Ring puckering of oxetane-2,4-dione

Let x measure the puckering of the four-membered ring in oxetane-2,4-dione (SMILES O=C1CC(=O)O1), as mass-weighted distance from planarity along a relaxed path, in units of 1.7 √u Å. In cm⁻¹, on the whole line,

H = −5.83 d²/dx² + V, V = 1106x² + 26x⁴.

V was fitted to MP2/def2-TZVP energies for |x| ≤ 1.3 (rms error 0.9 cm⁻¹); the rounded numbers define H. Bound the lowest even and odd levels, E₀ and E₁, and their difference δ. All claims are about this model, not about experiment.

Bounds, including derived ones and any figure marked "at most", are rounded outwards (lower ones down, upper ones up). Widths, ratios and the percentage come from the printed numbers.

V has a single minimum, at x = 0, with harmonic quantum 160.6. A tangent to V as a function of x² is an oscillator that lies under it:

V ≈ −0.0416 + 1108.08x² + 26(x² − 0.04)².

Dropping the last term gives E₀ ≥ 80.3331, from −0.04160 + √(5.83·1108.08). That falls short of the best upper bound below by 0.085% of the zero-point energy, 80.40. The tangent at x² = 0.1 gives E₁ ≥ 241.2035, from −0.26000 + 3√(5.83·1111.2).

Bazley and Fox keep part of what was dropped: R² ≥ RPR for any projector P. For that take

V = −2.0384 + 1120.56x² + 26(x² − 0.28)².

Its oscillator has states |n⟩ at −2.0384 + 80.8261(2n + 1), and R = x² − 0.28 has ⟨n|R|n⟩ = 0.03607(2n + 1) − 0.28 and ⟨n + 2|R|n⟩ = 0.03607√((n + 1)(n + 2)). The rest of V is 26R². With P on the first N states of a given parity, only finitely many levels move. For N = 1, R|0⟩ = −0.2439|0⟩ + 0.051|2⟩, so the even block is

[80.33485, −0.32348; −0.32348, 402.15993],

with lowest eigenvalue at least 80.3345; the first unmoved even level is 725.4. The smaller of the two bounds E₀, and is already above the tangent bound. Upper ends in the table are Ritz values in the same N + 1 states.

N | E₀ | E₁ | δ | width/final δ | time
1 | [80.334, 80.402] | [241.20, 241.41] | [160.79, 161.08] | 0.0018 | 7 ms
2 | [80.40179866, 80.40179944] | [241.4095025, 241.4095037] | [161.00770, 161.00771] | 6.2×10⁻⁸ | 7 ms
3 | [80.401799370, 80.401799438] | [241.40950319, 241.40950367] | [161.00770, 161.00771] | 6.2×10⁻⁸ | 8 ms
4 | [80.4017994374, 80.4017994376] | [241.409503664, 241.409503665] | [161.00770, 161.00771] | 6.2×10⁻⁸ | 9 ms

The two brackets separate at N = 1. At N = 2 the lower bound on E₀ is off by at most 7.8×10⁻⁷ and the upper one by at most 2.6×10⁻⁹. The last row also gives E₂ in [402.82396, 402.82397] and E₃ in [564.64231, 564.64232]. So the fundamental of oxetane-2,4-dione is 1.003 times the harmonic one, and the next spacing, in [161.414456, 161.414467], is provably larger than δ.

With the same V and other masses, and R chosen afresh for each:

change | kinetic coefficient | N | E₀ | δ | lower end/161.00770
D for H throughout | 5.51 | 4 | [78.1613, 78.1614] | [156.51, 156.52] | 0.972
T for H throughout | 5.31 | 4 | [76.7279, 76.7280] | [153.64, 153.65] | 0.954

Gaps and ratios use the printed bounds unless stated. Intermediate decimals and uncertified values are each rounded from full precision. The final bounds are the row N = 4, and the worked block is the row N = 1.